Rydberg blockade on a 39-site patch of the triangular lattice, at detuning Δ = 4

39 atoms sit on a triangular grid of spacing 1 (dots are empty):
 .   .   1   2   3   4   .
   .   5   6   7   8   9
 .  10  11  12  13  14   .
  15  16  17  18  19  20
21  22  23  24  25  26  27
  28  29  30  31  32  33
34  35  36  37  38  39   .
A radius of 1.9 blockades 170 pairs. No such pair may be doubly excited. In units of half the Rabi frequency, H = −Σ σˣᵢ − Δk on the allowed configurations, where k counts excited atoms and Δ = 4. Bound the lowest energy E₀.

Bounds, including those on Hψ/ψ, ⟨k⟩ and the cliques' levels, are rounded outwards (lower ones down, upper ones up). Widths come from the printed bounds.

Keeping the blockade only inside the cliques {1,2,5,6}, {3,7,13}, {4,8,9,14}, {10,11}, {12}, {15,16,21,22}, {17,18,23,24}, {19,20,25,26}, {27}, {28,29,34,35}, {30,31,36,37}, {32,33,38,39} enlarges the space, which can only lower the energy. Each clique is then a superatom whose drive grows as √size, with lowest level −(4 + √(16 + 4×4))/2 > −4.829, −(4 + √(16 + 4×3))/2 > −4.646, −(4 + √(16 + 4×2))/2 > −4.45 and −(4 + √(16 + 4×1))/2 > −4.237, so E₀ ≥ −8×4.829 − 4.646 − 4.45 − 2×4.237 = −56.202.

Off-diagonal elements are ≤ 0, so E₀ ≥ min Hψ/ψ for any ψ > 0 (Barta). The N(k) configurations with k excitations leave at most F(k) atoms free to be excited. Take ψ = 1.44ᵏ. Then Hψ/ψ (last column) is lowest for an excited set that leaves the most free:
k | N | such a set | F | −k/1.44 − 4k − 1.44F ≥
0 | 1 | {} | 39 | −56.16
1 | 39 | {34} | 34 | −53.66
2 | 571 | {27,39} | 30 | −52.59
3 | 4038 | {27,34,39} | 25 | −50.09
4 | 14,860 | {1,10,21,35} | 21 | −49.02
5 | 28,997 | {21,27,35,37,39} | 18 | −49.4
6 | 29,950 | {1,10,21,23,35,37} | 14 | −48.33
7 | 16,268 | {21,23,25,27,35,37,39} | 12 | −50.15
8 | 4657 | {10,21,23,25,27,35,37,39} | 9 | −50.52
9 | 803 | {1,10,21,23,25,27,35,37,39} | 6 | −50.89
10 | 122 | {1,10,12,21,23,25,27,35,37,39} | 4 | −52.71
11 | 15 | {1,3,10,12,14,21,23,25,27,35,37} | 1 | −53.08
12 | 1 | {1,3,10,12,14,21,23,25,27,35,37,39} | 0 | −56.34
So this ψ gives E₀ ≥ −56.34. From above, ψ = 6.2ᵏ weights the rows by N×38.44ᵏ, mostly k = 10 (5.5%), k = 11 (26.2%) and k = 12 (67.1%). The unrounded weights give ⟨k⟩ ≥ 11.592, so E₀ ≤ −(4 + 2/6.2)⟨k⟩ ≤ −50.10.

Now let ψ be any function of k. Barta gives E₀ ≥ −52.59 if every ratio r(k) = ψ(k+1)/ψ(k) has F(k)r(k) ≤ 52.59 − 4k − k/r(k−1). Rounding each down:
  r(0) = 52.59/39 → 1.348
  r(1) = (52.59 − 4 − 1/1.348)/34 → 1.407
  r(2) = (52.59 − 8 − 2/1.407)/30 → 1.438
  r(3) = (52.59 − 12 − 3/1.438)/25 → 1.54
  r(4) = (52.59 − 16 − 4/1.54)/21 → 1.618
  r(5) = (52.59 − 20 − 5/1.618)/18 → 1.638
  r(6) = (52.59 − 24 − 6/1.638)/14 → 1.78
  r(7) = (52.59 − 28 − 7/1.78)/12 → 1.721
  r(8) = (52.59 − 32 − 8/1.721)/9 → 1.771
  r(9) = (52.59 − 36 − 9/1.771)/6 → 1.918
  r(10) = (52.59 − 40 − 10/1.918)/4 → 1.844
  r(11) = (52.59 − 44 − 11/1.844)/1 → 2.624
and finally 52.59 − 48 − 12/2.624 ≈ 0.017 ≥ 0. This is a tridiagonal eigenproblem with squared off-diagonals (k+1)F(k) = 39, 68, 90, 100, 105, 108, 98, 96, 81, 60, 44, 12. Rayleigh's upper bound replaces F(k) by its mean (k+1)N(k+1)/N(k), giving 39, 2²×571/39 ≈ 58.6, 3²×4038/571 ≈ 63.6, 4²×14860/4038 ≈ 58.9, 5²×28997/14860 ≈ 48.8, 6²×29950/28997 ≈ 37.2, 7²×16268/29950 ≈ 26.6, 8²×4657/16268 ≈ 18.3, 9²×803/4657 ≈ 14.0, 10²×122/803 ≈ 15.2, 11²×15/122 ≈ 14.9, 12²×1/15 ≈ 9.60.

Barta's and Rayleigh's bounds, each optimized separately, with parameters counted after symmetry and widths relative to the 2.8349 that driving provably gains below −48:
  ψ(k), from the two tridiagonal eigenvalues (12 parameters): [−52.5862, −50.1396], 86%
  a factor per excited atom (39 parameters, 3 s): [−52.0540, −50.8348], 43%
  × a function of k (50 parameters, 4 s): [−50.9424, −50.8348], 3.8%
  × a factor per free atom (89 parameters, 110 s): [−50.8360, −50.8349], 0.039%
  eigenvector (all 100,322 configurations, 0.4 s): [−50.8350, −50.8349]

Eigenvectors also give E₀ ≥ −48.0029 at Δ = 3.75 and −53.6841 at 4.25. By concavity in Δ, the ground state's ⟨k⟩ lies between 4(50.8349 − 48.0029) = 11.328 and 4(53.6841 − 50.8349) = 11.3968. So a measurement finds the one maximum independent set with probability ≥ ⟨k⟩ − 11 ≥ 0.328 (numerically 0.52).